A characteristic polynomial for hard-core bosons on a wheel with five spokes

The bonds ⟨ij⟩ are 1–2, 1–5, 1–6, 2–3, 2–6, 3–4, 3–6, 4–5, 4–6, 5–6. N bosons, at most one to a site, have H = Σ [V nᵢnⱼ − t(bᵢ†bⱼ + bⱼ†bᵢ)]. Enclose the lowest eigenvalue E₀ for
  (a) N = 3; t = 1; V = 6
  (b) N = 3; t = 1; V = 4
  (c) N = 3; t = 1 on 1–2, 1–5, 2–3, 3–4, 4–5 and 2 elsewhere; V = −4 on 1–2, 1–5, 2–3, 3–4, 4–5 and 2 elsewhere
  (d) N = 3; t = 1; V = 8

Bounds are rounded outwards (lower ones down, upper ones up). Percentages come from the rounded numbers as printed.

(a) No off-diagonal element is positive, so by Perron–Frobenius some ground state is nonnegative and has every symmetry. Up to the site permutations (1 2 3 4 5) and (1 2)(3 5), the amplitudes (with their weights) are ψ₁ on 111000 (5), ψ₂ on 110100 (5), ψ₃ on 110001 (5), ψ₄ on 101001 (5). The weight w counts the configurations that share an amplitude. H is symmetric for the squared norm Σ wψ², and ⟨H⟩ = Σ wψ(Hψ)/Σ wψ². On the amplitudes, H acts as
  (Hψ)₁ = 12ψ₁ − 2ψ₂ − 2ψ₃ − ψ₄
  (Hψ)₂ = −2ψ₁ + 4ψ₂ − ψ₃ − 2ψ₄
  (Hψ)₃ = −2ψ₁ − ψ₂ + 18ψ₃ − 2ψ₄
  (Hψ)₄ = −ψ₁ − 2ψ₂ − 2ψ₃ + 10ψ₄
The sums of the principal minors, size by size, are 12 + 4 + 18 + 10 = 44; 44 + 212 + 119 + 71 + 36 + 176 = 658; 756 + 380 + 2046 + 614 = 3796; 6145. So q(x) = det(x − H) = x⁴ − 44x³ + 658x² − 3796x + 6145.

Expand about a whole number just below the spectrum: q(2 + u) = u⁴ − 36u³ + 418u² − 1660u + 849. The roots u are real because H is Hermitian, and positive because the signs alternate. With cₖ the coefficient of uᵏ, Σ 1/u = −c₁/c₀ and Σ 1/u² = (c₁² − 2c₀c₂)/c₀², and each sum exceeds the term of the lowest root. Σ 1/u = 1660/849 gives E₀ ≥ 2.5114 (Newton's step), and Σ 1/u² = (1660² − 2·849·418)/849² gives E₀ ≥ 2 + 849/√2045836 ≥ 2.5935. The quotient of the sums is a weighted mean of the roots, so E₀ ≤ 2 + 1660·849/2045836 ≤ 2.6889. The trial state ψ = (2, 8, 1, 3) has Hψ = (3, 21, 0, 10) and ⟨H⟩ = (30 + 840 + 150)/(20 + 320 + 5 + 45) = 34/13 ≤ 2.6154.

Hence 2.5935 ≤ E₀ ≤ 2.6154, a gap of 0.65% of the trial energy's depth below the best unsymmetrized configuration (at 6). Numerically (uncertified) E₀ ≈ 2.5965, so the upper bound has 86% of the slack.

(b) Now
  (Hψ)₁ = 8ψ₁ − 2ψ₂ − 2ψ₃ − ψ₄
  (Hψ)₂ = −2ψ₁ + 2ψ₂ − ψ₃ − 2ψ₄
  (Hψ)₃ = −2ψ₁ − ψ₂ + 12ψ₃ − 2ψ₄
  (Hψ)₄ = −ψ₁ − 2ψ₂ − 2ψ₃ + 6ψ₄
The minors add to 8 + 2 + 12 + 6 = 28; 12 + 92 + 47 + 23 + 8 + 68 = 250; 120 + 30 + 500 + 74 = 724; 57. So q(x) = x⁴ − 28x³ + 250x² − 724x + 57.

Now q(u) = u⁴ − 28u³ + 250u² − 724u + 57. Σ 1/u = 724/57 gives E₀ ≥ 0.0787, and Σ 1/u² = (724² − 2·57·250)/57² gives E₀ ≥ 0 + 57/√495676 ≥ 0.0809. Their quotient gives E₀ ≤ 0 + 724·57/495676 ≤ 0.0833. The trial state ψ = (3, 8, 2, 4) has Hψ = (0, 0, 2, 1) and ⟨H⟩ = (20 + 20)/(45 + 320 + 20 + 80) = 8/93 ≤ 0.0861.

Hence 0.0809 ≤ E₀ ≤ 0.0833, a gap of 0.061% of the upper bound's depth below the best unsymmetrized configuration (at 4). Numerically E₀ ≈ 0.08097, so the upper bound has 97% of the slack.

(c) Now
  (Hψ)₁ = −8ψ₁ − 2ψ₂ − 4ψ₃ − 2ψ₄
  (Hψ)₂ = −2ψ₁ − 6ψ₂ − 2ψ₃ − 4ψ₄
  (Hψ)₃ = −4ψ₁ − 2ψ₂ − 2ψ₄
  (Hψ)₄ = −2ψ₁ − 4ψ₂ − 2ψ₃ + 2ψ₄
The minors add to −8 − 6 + 2 = −12; 44 − 16 − 20 − 4 − 28 − 4 = −28; 96 + 208 − 32 − 16 = 256; 448. So q(x) = x⁴ + 12x³ − 28x² − 256x + 448 = (x − 4)(x³ + 16x² + 36x − 112).

Now q(−13 + u) = u⁴ − 40u³ + 518u² − 2232u + 1241. Σ 1/u = 2232/1241 gives E₀ ≥ −12.4440, and Σ 1/u² = (2232² − 2·1241·518)/1241² gives E₀ ≥ −13 + 1241/√3696148 ≥ −12.3545. Their quotient gives E₀ ≤ −13 + 2232·1241/3696148 ≤ −12.2505. The trial state ψ = (10, 7, 5, 4) has Hψ = (−122, −88, −62, −50) and ⟨H⟩ = (−6100 − 3080 − 1550 − 1000)/(500 + 245 + 125 + 80) = −1173/95 ≤ −12.3473.

Hence −12.3545 ≤ E₀ ≤ −12.3473, a gap of 0.17% of the trial energy's depth below the best unsymmetrized configuration (at −8). Numerically E₀ ≈ −12.35109, so the upper bound has 53% of the slack.

(d) Now
  (Hψ)₁ = 16ψ₁ − 2ψ₂ − 2ψ₃ − ψ₄
  (Hψ)₂ = −2ψ₁ + 6ψ₂ − ψ₃ − 2ψ₄
  (Hψ)₃ = −2ψ₁ − ψ₂ + 24ψ₃ − 2ψ₄
  (Hψ)₄ = −ψ₁ − 2ψ₂ − 2ψ₃ + 14ψ₄
The minors add to 16 + 6 + 24 + 14 = 60; 92 + 380 + 223 + 143 + 80 + 332 = 1250; 2160 + 1210 + 5224 + 1874 = 10468; 27793. So q(x) = x⁴ − 60x³ + 1250x² − 10468x + 27793.

Now q(4 + u) = u⁴ − 44u³ + 626u² − 3092u + 2337. Σ 1/u = 3092/2337 gives E₀ ≥ 4.7558, and Σ 1/u² = (3092² − 2·2337·626)/2337² gives E₀ ≥ 4 + 2337/√6634540 ≥ 4.9073. Their quotient gives E₀ ≤ 4 + 3092·2337/6634540 ≤ 5.0892. The trial state ψ = (2, 8, 1, 2) has Hψ = (12, 39, 8, 8) and ⟨H⟩ = (120 + 1560 + 40 + 80)/(20 + 320 + 5 + 20) = 360/73 ≤ 4.9316.

Hence 4.9073 ≤ E₀ ≤ 4.9316, a gap of 0.79% of the trial energy's depth below the best unsymmetrized configuration (at 8). Numerically E₀ ≈ 4.9145, so the upper bound has 70% of the slack.